Particular solutions in a notched heptagon

The vertices are A(0, 0), B(5, 0), C(8, 2), D(5, 2), E(6, 4), F(1, 3) and G(0, 2), anticlockwise. Enclose the lowest eigenvalues of the continuum −∇² with hard walls.

Bounds are rounded outwards (lower ones down, upper ones up), and the relative error ε is rounded up.

In polar coordinates about a corner, with θ = 0 on the next side and continuous across the polygon, write [ν] = J_ν(1.12r) sin νθ. If ν is a multiple of 180°/angle, this vanishes on both adjacent sides. The sum u of the terms below solves −∇²u = 1.12²u exactly, and is fitted to be small on the walls. Every fit starts from an accurate finite-element estimate of the level.

corner | angle | terms | r, θ at (3, 1.5) | value there
A | 90° | 1.62[2] | 3.354, 26.6° | 0.5416
B | 146.31° | −0.01[1.230] + 0.69[2.461] − 0.73[3.691] | 2.500, 109.4° | −0.3479
C | 33.69° | −2.24[5.343] | 5.025, 5.7° | −0.3296
D | 296.57° | 0.92[0.607] + 0.06[1.214] − 0.83[1.821] − 0.19[2.428] + 1.88[3.035] + 1.51[3.642] | 2.062, 130.6° | 1.0849
E | 52.13° | −0.41[3.453] | 3.905, 28.5° | −0.1649
F | 146.31° | 0.02[1.230] − 0.67[2.461] + 0.17[3.691] | 2.500, 98.1° | 0.2394
G | 135° | 0.31[4/3] + 0.5[8/3] | 3.041, 80.5° | −0.0256

side | u at its midpoint, corner by corner | proved bound on its size along the side
AB | −0.779 + 0.706 − 0.084 − 0.068 + 0.228 = 0.003 | 0.029
BC | −0.124 + 0.059 + 0.097 − 0.122 + 0.076 = −0.014 | 0.040
CD | −0.1877 + 0.0962 + 0.0290 − 0.0455 + 0.1072 = −0.0008 | 0.013
DE | −0.4086 + 0.2599 + 0.0572 + 0.1123 − 0.0239 = −0.0031 | 0.020
EF | −0.211 + 0.172 + 0.558 − 0.367 − 0.180 = −0.028 | 0.037
FG | 0.300 − 0.231 + 0.138 − 0.168 − 0.015 = 0.024 | 0.037
GA | −0.173 − 0.047 + 0.329 + 0.049 − 0.140 = 0.018 | 0.027

On the disc of radius 1.5 about (3, 1.5), the angular mean of u is 0.998 J₀(1.12r), whose square integrates to 0.998²π×1.5²(J₀² + J₁²), with J₀ = 0.410 and J₁ = 0.577 at the rim. So ‖u‖ ≥ 1.87. Then ε = (wall maximum)√area/‖u‖ ≤ 0.040√20/1.87 ≤ 0.096, and Moler–Payne puts a level between 1.12²/(1 ± ε), in [1.14, 1.39]. It is λ₁, since finite elements prove λ₂ ≥ 2.30. Longer sums, with the wavenumber refitted, give:

terms | relative error ε | lower | upper | time
24 | 0.034 | 1.215 | 1.301 | 0.3 s
32 | 0.0024 | 1.2540 | 1.2601 | 0.3 s
40 | 0.00034 | 1.25662 | 1.25749 | 0.6 s
48 | 5.8×10⁻⁵ | 1.25698 | 1.25713 | 0.7 s

With one corner left out and all 40 terms placed at the others, ε is 0.60 without D (ν = 0.607), 0.027 without B (ν = 1.230), 0.027 without F (ν = 1.230), 0.014 without G (ν = 4/3), 0.00041 without E (ν = 3.453), 0.00039 without A (ν = 2) and 0.00020 without C (ν = 5.343).

Higher levels are enclosed in the same way, and numbered by finite-element bounds on their neighbours.

level | the one before ≤ | the next ≥ | ε, 48 terms | enclosure
2 | 1.26 | 3.60 | 0.00029 | 2.3387 to 2.3401
3 | 2.34 | 3.99 | 0.00022 | 3.6557 to 3.6574
4 | 3.66 | 4.80 | 0.00019 | 4.0722 to 4.0738